Casimir bounds for Ni₁₀Cr₆ as a pair of 8-rings joined by one bond

Sites 1, 2, 8, 9, 10, 16 are Cr³⁺ (s = 3/2); sites 3…7, 11…15 are Ni²⁺ (s = 1). H = Σ J Sᵢ·Sⱼ over 17 bonds (model values, cm⁻¹):
J = 20 on 1–9
J = 12 on 4–5, 5–6, 12–13, 13–14
J = 10 on 3–4, 6–7, 11–12, 14–15
J = 8 on 1–2, 1–8, 2–3, 7–8, 9–10, 9–16, 10–11, 15–16
Bound E₀, the lowest of its 2.4×10⁸ energies, by splitting H into solvable pieces.

Bounds are rounded outwards (lower ones down, upper ones up). Gaps, the slack and its shares come from the printed numbers.

If H is a sum of pieces, E₀ is at least the sum of their lowest eigenvalues. S(A) sums the spins on the sites A, so S(A)² = Σ s(s+1) + 2Σ Sᵢ·Sⱼ. Two such spins of sizes a and b, coupled to c (written a ⊗ b → c), have S(A)·S(B) = [c(c+1) − a(a+1) − b(b+1)]/2. Images are under the 8 symmetries generated by (10 16)(11 15)(12 14), (2 8)(3 7)(4 6) and (1 9)(2 10)(3 11)(4 12)(5 13)(6 14)(7 15)(8 16).

Minimizing each bond, E₀ ≥ −4×8×(3/2)×(3/2 + 1) − 20×(3/2)×(3/2 + 1) − 4×8×1×(3/2 + 1) − 4×10×1×(1 + 1) − 4×12×1×(1 + 1) = −451. That would need S₁·S(2,8,9) = −3×3.75 = −11.25, below its minimum −8.25.

A star is a site with some of its neighbours. A linear program shares the couplings among stars:
  6 S₁·S(2,8,9) ≥ −6×(3/2)×(9/2 + 1) = −49.5; likewise S₉·S(1,10,16)
  2 S₁·S(2,9) ≥ −2×(3/2)×(3 + 1) = −12; likewise S₁·S(8,9), S₉·S(1,10) and S₉·S(1,16)
  8 S₃·S(2,4) ≥ −8×1×(5/2 + 1) = −28; likewise S₇·S(6,8), S₁₁·S(10,12) and S₁₅·S(14,16)
  2 S₄·S(3,5) ≥ −2×1×(2 + 1) = −6; likewise S₆·S(5,7), S₁₂·S(11,13) and S₁₄·S(13,15)
  10 S₅·S(4,6) ≥ −10×1×(2 + 1) = −30; likewise S₁₃·S(12,14)
Pairs in several pieces get their full J: 6 + 2 = 8 on 1–2; 2×6 + 4×2 = 20 on 1–9; 8 + 2 = 10 on 3–4; 10 + 2 = 12 on 4–5 (and pairs equivalent by symmetry). So E₀ ≥ −2×49.5 − 4×12 − 4×28 − 4×6 − 2×30 = −343.

Any state's mean energy bounds E₀ from above. A collinear state with 2, 4, 6, 8, 9, 11, 13, 15 down satisfies every bond and gives −45 − 4×18 − 8×12 − 4×10 = −253. In a coupled state Sᵢ acts as gᵢS(A) (projection theorem), with g = 1 at first. Joining A to B adds the energy K times the product S(A)·S(B), where K = Σ J gᵢgⱼ over the bonds between them:
  Align S(4,6) to 2: g = 1/2.
  Align S(10,12) to 5/2: g = 2/5 for s = 1 and 3/5 for s = 3/2.
  Align S(13,15) to 2: g = 1/2.
  S(10,12) with S₁₁, 5/2 ⊗ 1 → 3/2: product (3.75 − 8.75 − 2)/2 = −3.5, K = 8×(3/5) + 10×(2/5) = 8.8, energy −30.8; g scales by (8.75 − 3.5)/3.75 = 7/5 and −2/5.
  S(4,6) with S₅, 2 ⊗ 1 → 1: product (2 − 6 − 2)/2 = −3, K = 2×12×(1/2) = 12, energy −36; g scales by (6 − 3)/2 = 3/2 and −1/2.
  S₂ with S(4,5,6), 3/2 ⊗ 1 → 5/2: product (8.75 − 3.75 − 2)/2 = 1.5, K = 0, energy 0; g scales by (3.75 + 1.5)/8.75 = 3/5 and 2/5.
  S(13,15) with S₁₄, 2 ⊗ 1 → 1: product (2 − 6 − 2)/2 = −3, K = 12×(1/2) + 10×(1/2) = 11, energy −33; g scales by (6 − 3)/2 = 3/2 and −1/2.
  S(2,4,5,6) with S₃, 5/2 ⊗ 1 → 3/2: product (3.75 − 8.75 − 2)/2 = −3.5, K = 8×(3/5) + 10×(3/10) = 7.8, energy −27.3; g scales by (8.75 − 3.5)/3.75 = 7/5 and −2/5.
  S(10,11,12) with S₁₆, 3/2 ⊗ 3/2 → 3: product (12 − 3.75 − 3.75)/2 = 2.25, K = 0, energy 0; g scales by 1/2 and 1/2.
  S(10,11,12,16) with S(13,14,15), 3 ⊗ 1 → 2: product (6 − 12 − 2)/2 = −4, K = 12×(7/25)×(3/4) + 8×(1/2)×(3/4) = 5.52, energy −22.08; g scales by (12 − 4)/6 = 4/3 and −1/3.
  S(2…6) with S₈, 3/2 ⊗ 3/2 → 3: product (12 − 3.75 − 3.75)/2 = 2.25, K = 0, energy 0; g scales by 1/2 and 1/2.
  S(2…6,8) with S₇, 3 ⊗ 1 → 2: product (6 − 12 − 2)/2 = −4, K = 10×(21/100) + 8×(1/2) = 6.1, energy −24.4; g scales by (12 − 4)/6 = 4/3 and −1/3.
  S(2…8) with S₉, 2 ⊗ 3/2 → 7/2: product (15.75 − 6 − 3.75)/2 = 3, K = 0, energy 0; g scales by (6 + 3)/15.75 = 4/7 and 3/7.
  S(2…9) with S(10…16), 7/2 ⊗ 2 → 3/2: product (3.75 − 15.75 − 6)/2 = −9, K = 8×(3/7)×(14/25) + 8×(3/7)×(2/3) = 736/175, energy −6624/175; g scales by (15.75 − 9)/3.75 = 9/5 and −4/5.
  S₁ with S(2…16), 3/2 ⊗ 3/2 → 0: product (0 − 3.75 − 3.75)/2 = −3.75, K = 8×(72/125) + 8×(24/35) + 20×(27/35) = 22332/875, energy −16749/175.
So E₀ ≤ −30.8 − 36 − 33 − 27.3 − 22.08 − 24.4 − 6624/175 − 16749/175 = −307.14, with S = 0.

method | certified E₀ | relative gap to −323.80
17 bonds | ≥ −451.00 | 39%
+ 22 stars | ≥ −343.00 | 5.9%
+ mixtures of S(A)², S(B)², S(A)·S(B) on pairs, ≤ 6 connected sites, stars or bicliques (0.2 s) | ≥ −343.00 | 5.9%
SDP, ⟨O†O⟩ ≥ 0 for O linear in the spins (31 moments, <0.1 s) | ≥ −458.64 | 42%
SDP, O quadratic (1283 moments, 2 s) | ≥ −326.25 | 0.76%
collinear | ≤ −253.00 | 22%
coupled | ≤ −307.14 | 5.1%
matrix-product state (80 multiplets kept, S = 0, 1 s) | ≤ −323.80 | 0

Uncertified ⟨Sᵢ·Sⱼ⟩, averaged over images, in the matrix-product state (coupled state in brackets): −2.52 (−2.37) on 1–2, −2.90 (−2.89) on 1–9, −1.97 (−1.93) on 2–3, −1.34 (−1.20) on 3–4, −1.43 (−1.34) on 4–5. The last split's slack, −323.8 + 343 = 19.2, divides among its pieces by how far their means in that state (from unrounded correlations) exceed their minima:
piece | mean | minimum | share with images
8 S₃·S(2,4) | −26.5 | −28 | 31%
2 S₁·S(2,9) | −10.83 | −12 | 24%
6 S₁·S(2,8,9) | −47.58 | −49.5 | 20%
10 S₅·S(4,6) | −28.56 | −30 | 15%
2 S₄·S(3,5) | −5.54 | −6 | 10%